Extinction rate of an epidemic with a latent stage

Each site of an infinite chain is empty (0) or holds a particle (exposed, E, or infectious, I). Strings of adjacent sites change as follows:
I → 0 at rate 1
E → I at rate 0.25
I0 → IE and 0I → EI at rate 0.25 each
II → 00 at rate 0.5
Bound the gap α above the empty state: the supremum of the rates at which the mean particle number decays exponentially from every finite start.

Bounds are rounded outwards (lower ones down, upper ones up). Percentages come from the printed bounds.

Let [w] count the occurrences of a pattern w, with * for any site, and let a prime denote the expected rate of change. Empty sites can be eliminated, as in [E0] = [E] − [EE] − [EI]. Then
[E]′ = −0.25[E] + 0.5[I] − 0.25[EI] − 0.25[IE] − 0.5[II]
[I]′ = 0.25[E] − [I] − [II]
[EE]′ = −0.5[EE] + 0.25[E*I] − 0.25[EEI] − 0.25[EII] + 0.25[I*E] − 0.25[IEE] − 0.25[IIE]
[EI]′ = 0.25[I] + 0.25[EE] − 1.5[EI] − 0.25[II] − 0.5[EII] + 0.25[I*I] − 0.25[IEI] − 0.25[III]
[IE]′ = 0.25[I] + 0.25[EE] − 1.5[IE] − 0.25[II] + 0.25[I*I] − 0.25[IEI] − 0.5[IIE] − 0.25[III]
[II]′ = 0.25[EI] + 0.25[IE] − 2.5[II] − [III]

Lower bounds. These equations need not close. It is enough to find a combination F, at least a multiple of the particle number, with F′ ≤ −γF in every finite configuration; then α ≥ γ.
- F = 5[E] + 3[I] has F′ = −0.5[E] − 0.5[I] − 1.25[EI] − 1.25[IE] − 5.5[II]. On the configurations E, I, EE, EI, IE, II, −F′/F is 0.10, 0.17, 0.10, 0.28, 0.28, 1.08. In general −F′ − 0.1F = 0.2[I] + 1.25[EI] + 1.25[IE] + 5.5[II] ≥ 0, so α ≥ 0.1.
- F = 4[E] + 2[I] − [EE] − [EI] − [IE] − [II] = 3[E] + [I] + [0E] + [0I] has F′ = −0.5[E] − 0.5[I] + 0.25[EI] + 0.25[IE] − [II] − 0.25[E*I] + 0.25[EEI] + 0.75[EII] − 0.25[I*E] − 0.5[I*I] + 0.25[IEE] + 0.5[IEI] + 0.75[IIE] + 1.5[III]. On the configurations E, I, EE, EI, IE, II, −F′/F is 0.13, 0.25, 0.14, 0.15, 0.15, 0.67. In general −F′ − 0.12F = 0.02[I] + 0.02[0E] + 0.13[0I] + 0.14[EE] + 0.11[I0] + 0.36[II] + 0.5[0II] + 0.25[E0I] + 0.25[I0E] + 0.5[I0I] + 0.5[II0] ≥ 0, so α ≥ 0.12.

Upper bounds. Ending the process once its particles span more than 2 sites only speeds the decay. The shapes E, I, EE, EI, IE, II then have the generator G = [[−0.25,0.25,0,0,0,0], [0,−1.5,0,0.25,0.25,0], [0,0,−0.5,0.25,0.25,0], [1,0,0,−1.5,0,0.25], [1,0,0,0,−1.5,0.25], [0,2,0,0,0,−3]]. The vector f = (34, 10, 42, 27, 27, 7) has −Gf = (6, 1.5, 7.5, 4.75, 4.75, 1) ≤ 0.179f, so α ≤ 0.179. Widths 1, 2, 3, 5, 7 with f optimized give 0.250, 0.176, 0.152, 0.1428, 0.14171 (the last in 2 s).

An F with F′ ≥ −γF likewise gives α ≤ γ. Linear programs over the patterns up to each length, verified in integers, give:
length | α ≥ | α ≤ | seconds
1 | 0.109 | 2.00 | 0.2
2 | 0.1381 | 0.169 | 0.2
3 | 0.14096 | 0.1491 | 0.2
4 | 0.14153 | 0.1439 | 0.7
5 | 0.14157 | 0.14230 | 7

So 0.14157 ≤ α ≤ 0.14171, a width of 0.099% of the upper bound. Counts of single sites reach 77% of the upper bound.